The hyperfine ground state of a donor with 79 nuclei

A spin 1/2, S₁, has H = Σ A S₁·I (model values, MHz) with 1 × ²⁰⁹Bi (I = 9/2, A = 60), 6 × ²⁹Si (I = 1/2, A = 24), 12 × ²⁹Si (I = 1/2, A = 20), 12 × ²⁹Si (I = 1/2, A = 12), 24 × ²⁹Si (I = 1/2, A = 3) and 24 × ²⁹Si (I = 1/2, A = 1). Bound the lowest energy E₀.

Bounds are rounded outwards (lower ones down, upper ones up), term by term in the sums for δ. Errors come from the printed bounds.

E₀ is at least the sum of the minima of H's parts, and for spins a ≤ b a dot product lies between −a(b+1) and ab. Nucleus by nucleus, E₀ ≥ −60×(1/2)×(9/2 + 1) − 6×24×(1/2)×(1/2 + 1) − 12×20×(1/2)×(1/2 + 1) − 12×12×(1/2)×(1/2 + 1) − 24×3×(1/2)×(1/2 + 1) − 24×1×(1/2)×(1/2 + 1) = −633.

Call the groups' total spins S₂ to S₇. A star of bonds has no sign problem, so by Perron–Frobenius the ground state has each at its largest size, K = 9/2 for S₂, 6×1/2 = 3 for S₃, 12×1/2 = 6 for S₄, 12×1/2 = 6 for S₅, 24×1/2 = 12 for S₆ and 24×1/2 = 12 for S₇. Lieb–Mattis gives its total spin, S = |9/2 + 3 + 6 + 6 + 12 + 12 − 1/2| = 43. The collinear state gives E₀ ≤ −(1/2)×(60×9/2 + 24×3 + 20×6 + 12×6 + 3×12 + 1×12) = −291, and group by group E₀ ≥ −60×(1/2)×(9/2 + 1) − 24×(1/2)×(3 + 1) − 20×(1/2)×(6 + 1) − 12×(1/2)×(6 + 1) − 3×(1/2)×(12 + 1) − 1×(1/2)×(12 + 1) = −351.

Slice the couplings into nested layers, each with one coupling to a sum of spins S(…):
  36 S₁·S₂ ≥ −36×(1/2)×(9/2 + 1) = −99
  4 S₁·S(2,3) ≥ −4×(1/2)×(15/2 + 1) = −17
  8 S₁·S(2,3,4) ≥ −8×(1/2)×(27/2 + 1) = −58
  9 S₁·S(2,3,4,5) ≥ −9×(1/2)×(39/2 + 1) = −92.25
  2 S₁·S(2…6) ≥ −2×(1/2)×(63/2 + 1) = −32.5
  S₁·S(2…7) ≥ −1×(1/2)×(87/2 + 1) = −22.25
So E₀ ≥ −321.

For spin 1/2 and A > 0 the ground state has every group up and the central spin down, mixed with single flip-flops. Its energy is −ΣAK/2 − δ, where the secular equation reads δ = Σ A²K/(2ΣAK + 2δ − A). Here 2ΣAK = 1164 and A²K = 60²×9/2 = 16200, 24²×3 = 1728, 20²×6 = 2400, 12²×6 = 864, 3²×12 = 108, 1²×12 = 12. The right side falls with δ, so upper and lower bounds alternate, starting from half the largest A:
  δ ≤ 30 gives δ ≥ 16200/1164 + 1728/1200 + 2400/1204 + 864/1212 + 108/1221 + 12/1223 ≥ 13.91 + 1.44 + 1.99 + 0.71 + 0.08 + 0.009 = 18.139
  δ ≥ 18.139 gives δ ≤ 16200/1140.278 + 1728/1176.278 + 2400/1180.278 + 864/1188.278 + 108/1197.278 + 12/1199.278 ≤ 14.21 + 1.47 + 2.04 + 0.73 + 0.1 + 0.02 = 18.57
  δ ≤ 18.57 gives δ ≥ 16200/1141.14 + 1728/1177.14 + 2400/1181.14 + 864/1189.14 + 108/1198.14 + 12/1200.14 ≥ 14.196 + 1.467 + 2.031 + 0.726 + 0.09 + 0.009 = 18.519
  δ ≥ 18.519 gives δ ≤ 16200/1141.038 + 1728/1177.038 + 2400/1181.038 + 864/1189.038 + 108/1198.038 + 12/1200.038 ≤ 14.198 + 1.469 + 2.033 + 0.727 + 0.091 + 0.01 = 18.528
So E₀ ≥ −(1164/4 + 18.528) = −309.528, and E₀ ≤ −309.519.

From above, couple spins of sizes a and b to c (a ⊗ b → c), step by step. In a coupled state Sᵢ acts as gᵢS(X) (projection theorem), with g = 1 at first. Joining X to Y adds the energy G times the product S(X)·S(Y), where G = Σ A gᵢgⱼ over the bonds between them:
  Align S(2,3,4) to 27/2: g = 2/9 for spin 3, 1/3 for spin 9/2 and 4/9 for spin 6.
  Align S(5,6,7) to 30: g = 1/5 for spin 6 and 2/5 for spin 12.
  S₁ with S(2,3,4), 1/2 ⊗ 27/2 → 13: product (182 − 0.75 − 195.75)/2 = −7.25, G = 60×(1/3) + 24×(2/9) + 20×(4/9) = 308/9, energy −2233/9; g scales by (0.75 − 7.25)/182 = −1/28 and 29/28.
  S(1,2,3,4) with S(5,6,7), 13 ⊗ 30 → 43: product (1892 − 182 − 930)/2 = 390, G = 12×(−1/28)×(1/5) + 3×(−1/28)×(2/5) + 1×(−1/28)×(2/5) = −1/7, energy −390/7.
So E₀ ≤ −2233/9 − 390/7 = −19141/63, with S = 43.

Diagonalizing 7 states certifies −309.5245 ≤ E₀ ≤ −309.5244 MHz. Measured from the upper end, and relative to the 18.5244 that it gains below the collinear state, the errors are 1746% for nuclei, 224% for groups, 62% for layers, 0.019% for δ's lower bound on E₀ and 31% for the coupled state. At total Sᶻ = 43, ⟨Sᶻ⟩ ≈ −0.469 for S₁, 4.476 for S₂, 2.998 for S₃, 5.997 for S₄, 5.999 for S₅, 12.000 for S₆ and 12.000 for S₇, which add up to it apart from rounding.